Temple's bound for H₆⁵⁺ as a piece of the simple cubic lattice

Nuclei 1–6, each of charge 1, are fixed at (0,0,0), (0,0,1), (0,1,0), (1,0,1), (1,1,1) and (2,1,1), in units of 3. An electron in ℝ³, at distances r₁, …, r₆ from them, has H = −½Δ − 1/r₁ − … − 1/r₆ in atomic units. We enclose its ground energy E from a trial function's mean ⟨H⟩ and variance σ².

Bounds are rounded outwards (lower ones down, upper ones up), and gaps come from the printed numbers. Each basis's ⟨H⟩ and Eckart's numerator are rounded up, and ρ and Eckart's denominator down.

The point group is C₁, and no two sites are equivalent. The distances, which the sums use unrounded, are
site | to 1 | to 2 | to 3 | to 4 | to 5 | to 6 | others' charge/distance, summed | ⟨H⟩ in its 1s orbital
1 | 0 | 3 | 3 | 4.24 | 5.20 | 7.35 | 1.23 | −1.72
2 | 3 | 0 | 4.24 | 3 | 4.24 | 6.71 | 1.29 | −1.78
3 | 3 | 4.24 | 0 | 5.20 | 4.24 | 6.71 | 1.15 | −1.64
4 | 4.24 | 3 | 5.20 | 0 | 3 | 4.24 | 1.33 | −1.82
5 | 5.20 | 4.24 | 4.24 | 3 | 0 | 3 | 1.33 | −1.82
6 | 7.35 | 6.71 | 6.71 | 4.24 | 3 | 0 | 1.00 | −1.50

If ρ is at most the next level, then ⟨(H−E)(H−ρ)⟩ ≥ 0, so E ≥ ⟨H⟩ − σ²/(ρ − ⟨H⟩) once ⟨H⟩ < ρ. Birman–Schwinger with N Sturmian shells on each of the 6 sites and a bounded tail certifies these floors under the first three levels:
N | lowest | second | third | time
2 | −3.57 | −3.57 | −3.56 | 80 ms
4 | −2.21 | −2.15 | −2.10 | 0.2 s
6 | −2.04 | −1.91 | −1.82 | 0.5 s
8 | −2.007 | −1.857 | −1.762 | 3.2 s
So take ρ = −1.86.

As a first trial function u, add up
4e^(−0.6r₁²);
7e^(−0.6r₂²);
2e^(−0.6r₃²);
e^(−0.08r₄²) + 10e^(−0.6r₄²);
e^(−0.08r₅²) + 8e^(−0.6r₅²);
2e^(−0.6r₆²).
With T = −½Δ and V = T − H, normalized u has ⟨T⟩ = 0.4397, ⟨V⟩ = 2.3205, ‖Tu‖² = 0.602, 2⟨Tu,Vu⟩ = 2.727 and ⟨V²⟩ = 6.094. So ⟨H⟩ is in [−1.8809, −1.8808] and σ² = ‖Hu‖² − ⟨H⟩² ≈ 0.602 − 2.727 + 6.094 − 3.537, from unrounded integrals, is at most 0.432, which gives E ≥ −1.8809 − 0.432/0.0208 ≥ −22.7.

Now give each site Gaussians with exponents 0.015×2.5ʲ, j = 0–31 for s, 1–10 for p, 1–6 for d and 2–4 for f; the interval integrals take 41 s. Temple uses the Ritz vector, and Lehmann's bound is Temple's maximized over the basis, which grows in j or in angular momentum, whichever gives the smaller σ². The split is the percentage of σ² within 0.15 of a site, from 0.15 to 1.5, and beyond 1.5 (uncertified).
basis | size | ⟨H⟩ | σ² ≤ | split | Temple | Lehmann | its gap/(−E)
s, j≤3 | 24 | −1.886 | 0.275 | 32/51/17 | −12.47 | −12.16 | 516%
sp, j≤3 | 78 | −1.932 | 0.213 | 37/53/10 | −4.90 | −4.69 | 138%
sp, j≤6 | 150 | −1.986 | 0.182 | 85/13/2 | −3.44 | −3.16 | 59%
sp, j≤10 | 246 | −1.988 | 0.0423 | 89/3/8 | −2.32 | −2.30 | 16%
sp, j≤15 | 276 | −1.9888 | 0.00841 | 47/15/38 | −2.055 | −2.051 | 3.1%
spd, j≤15 | 456 | −1.9913 | 0.00428 | 92/2/6 | −2.024 | −2.023 | 1.6%
spd, j≤20 | 486 | −1.99134 | 0.000730 | 55/10/35 | −1.9969 | −1.9967 | 0.27%
spd, j≤25 | 516 | −1.99134 | 0.000374 | 12/20/68 | −1.9942 | −1.9940 | 0.13%
spdf, j≤25 | 642 | −1.991462 | 7.06×10⁻⁵ | 61/16/23 | −1.99200 | −1.99195 | 0.025%
spdf, j≤31 | 678 | −1.991462 | 3.25×10⁻⁵ | 15/34/51 | −1.99171 | −1.99167 | 0.010%
In the last row Temple's bound is 3.25×10⁻⁵/0.131 ≈ 0.00025 under ⟨H⟩, and beats the Sturmian floor −2.007.

Raising the top exponent from 13970 to 1.4×10⁶ divides σ² by 5.9 and lifts Temple's bound by 0.027, while the unrounded ⟨H⟩ moves by 1×10⁻⁸. A missing cusp costs variance in proportion to (charge × ψ)² at the site. The best ψ has |ψ| = 0.15 at {1}, |ψ| = 0.25 at {2}, |ψ| = 0.084 at {3}, |ψ| = 0.32 at {4}, |ψ| = 0.25 at {5} and |ψ| = 0.042 at {6}, which, counting every site, predicts shares of 9%, 24%, 3%, 39%, 24% and 1% (rounded to total 100%); within 0.15 of the sites, the row spd, j≤15 has 9%, 24%, 3%, 38%, 25% and 1% (rounded to total 100%).

Leaving out some of the 678 functions moves the two unrounded bounds as follows:
left out | ⟨H⟩ rises by | Lehmann falls by
j>10 | 9.8×10⁻⁶ | 0.26
exponents up to 0.0375 | 3.2×10⁻⁷ | 6.0×10⁻⁶
p | 0.0019 | 0.046
d | 0.0016 | 0.020
f | 0.00012 | 0.0020
those on {1} | 0.0039 | 0.0082
those on {2} | 0.011 | 0.033
those on {3} | 0.0014 | 0.0059
those on {4} | 0.018 | 0.098
those on {5} | 0.012 | 0.019
those on {6} | 0.00036 | 0.0028

The second level's floor from N = 4, −2.15, is under E itself and can't serve as ρ. With ρ = −1.91 from N = 6, Temple's last gap would be 0.00040 in place of 0.00025. Lehmann's method with two levels under ρ = −1.77 gives E ≥ −1.99159. Its floor for the second level, with the second Ritz value, puts that level in [−1.83202, −1.83162], which is [0.15944, 0.15997] above E. By Eckart's inequality, at most (⟨H⟩ − E)/(ρ − E) ≤ 0.00013/0.131 ≤ 0.00100 of the last Ritz vector's squared norm lies outside the true state. Altogether −1.99159 ≤ E ≤ −1.991462.